Kerr modes with hopping on an infinite comb

The a are boson annihilation operators, with no limit on the numbers n = a†a. H is the sum of h over all shifts of the site numbers by multiples of 2. Enclose the ground-state energy per cell, e₀, for
  (a) h = −8a₁†a₁ − 8a₂†a₂ + 2a₁†²a₁² + 3a₂†²a₂² − (2a₁ + 12a₂ + 2a₂†a₁ + 6a₃†a₁ + h.c.)
  (b) h = −4a₁†a₁ − 4a₂†a₂ + a₁†²a₁² + a₂†²a₂² − (2a₁ + 8a₂ + 4a₂†a₁ + 3a₃†a₁ + h.c.)
  (c) h = −2a₁†a₁ − 4a₂†a₂ + 2a₁†²a₁² + a₂†²a₂² − (3a₂ + 4a₂†a₁ + a₃†a₁ + h.c.)
  (d) h = 4a₁†a₁ + 2a₁†²a₁² + a₂†²a₂² − (2a₁ + 12a₂ + 4a₂†a₁ + 4a₃†a₁ + h.c.)

Bounds are rounded outwards (lower ones down, upper ones up). Percentages come from the rounded numbers as printed.

(a) With |A|² = A†A, put each term that changes the n's into a square:
  (1/3)|2a₁ − 3a₂|² = (4/3)a₁†a₁ + 3a₂†a₂ − (2a₂†a₁ + h.c.)
  6|a₁ − a₃|² = 6a₁†a₁ + 6a₃†a₃ − (6a₃†a₁ + h.c.)
  (1/5)|−5 + 2a₁|² = 5 + (4/5)a₁†a₁ − (2a₁ + h.c.)
  6|−2 + a₂|² = 24 + 6a₂†a₂ − (12a₂ + h.c.)
Since a†²a² = n(n − 1), what is left, up to shifts, is −29 and a function of each whole number n:
  2n₁(n₁ − 1) − (332/15)n₁ ≥ −364/5, at n₁ = 6
  3n₂(n₂ − 1) − 17n₂ ≥ −33, at n₂ = 3
The squares are nonnegative, so adding all this gives e₀ ≥ −674/5 = −134.8.

For an upper bound, take coherent states with α = (2.4, 1.8) in every cell, which replace each a and a† by its α. Then ⟨h⟩ = −8·5.76 − 8·3.24 + 2·33.1776 + 3·10.4976 − 4·2.4 − 24·1.8 − 4·4.32 − 12·5.76 = −113.352.

Hence −134.8 ≤ e₀ ≤ −113.352, a gap of 19% of the trial energy's depth below the vacuum (at 0).

(b) Take
  4|a₁ − a₂|² = 4a₁†a₁ + 4a₂†a₂ − (4a₂†a₁ + h.c.)
  3|a₁ − a₃|² = 3a₁†a₁ + 3a₃†a₃ − (3a₃†a₁ + h.c.)
  (2/3)|−3 + a₁|² = 6 + (2/3)a₁†a₁ − (2a₁ + h.c.)
  (4/5)|−5 + 2a₂|² = 20 + (16/5)a₂†a₂ − (8a₂ + h.c.)
What is left, up to shifts, is −26 and
  n₁(n₁ − 1) − (44/3)n₁ ≥ −184/3, at n₁ = 8
  n₂(n₂ − 1) − (56/5)n₂ ≥ −186/5, at n₂ = 6
So e₀ ≥ −1868/15 ≥ −124.5334.

For an upper bound, take coherent states with α = (2.5, 2.5) in every cell. Then ⟨h⟩ = −4·6.25 − 4·6.25 + 39.0625 + 39.0625 − 4·2.5 − 16·2.5 − 8·6.25 − 6·6.25 = −109.375.

Hence −124.5334 ≤ e₀ ≤ −109.375, a gap of 14% of the trial energy's depth below the vacuum (at 0).

(c) Take
  (1/3)|4a₁ − 3a₂|² = (16/3)a₁†a₁ + 3a₂†a₂ − (4a₂†a₁ + h.c.)
  |a₁ − a₃|² = a₁†a₁ + a₃†a₃ − (a₃†a₁ + h.c.)
  (3/2)|−2 + a₂|² = 6 + (3/2)a₂†a₂ − (3a₂ + h.c.)
What is left, up to shifts, is −6 and
  2n₁(n₁ − 1) − (28/3)n₁ ≥ −16, at n₁ = 3
  n₂(n₂ − 1) − (17/2)n₂ ≥ −45/2, at n₂ = 5
So e₀ ≥ −89/2 = −44.5.

For an upper bound, take coherent states with α = (1.5, 2) in every cell. Then ⟨h⟩ = −2·2.25 − 4·4 + 2·5.0625 + 16 − 6·2 − 8·3 − 2·2.25 = −34.875.

Hence −44.5 ≤ e₀ ≤ −34.875, a gap of 28% of the trial energy's depth below the vacuum (at 0).

(d) Take
  (1/3)|4a₁ − 3a₂|² = (16/3)a₁†a₁ + 3a₂†a₂ − (4a₂†a₁ + h.c.)
  4|a₁ − a₃|² = 4a₁†a₁ + 4a₃†a₃ − (4a₃†a₁ + h.c.)
  |−2 + a₁|² = 4 + a₁†a₁ − (2a₁ + h.c.)
  (4/7)|−7 + 3a₂|² = 28 + (36/7)a₂†a₂ − (12a₂ + h.c.)
What is left, up to shifts, is −32 and
  2n₁(n₁ − 1) − (31/3)n₁ ≥ −19, at n₁ = 3
  n₂(n₂ − 1) − (57/7)n₂ ≥ −145/7, at n₂ = 5
So e₀ ≥ −502/7 ≥ −71.7143.

For an upper bound, take coherent states with α = (1.5, 2) in every cell. Then ⟨h⟩ = 4·2.25 + 2·5.0625 + 16 − 4·1.5 − 24·2 − 8·3 − 8·2.25 = −60.875.

Hence −71.7143 ≤ e₀ ≤ −60.875, a gap of 18% of the trial energy's depth below the vacuum (at 0).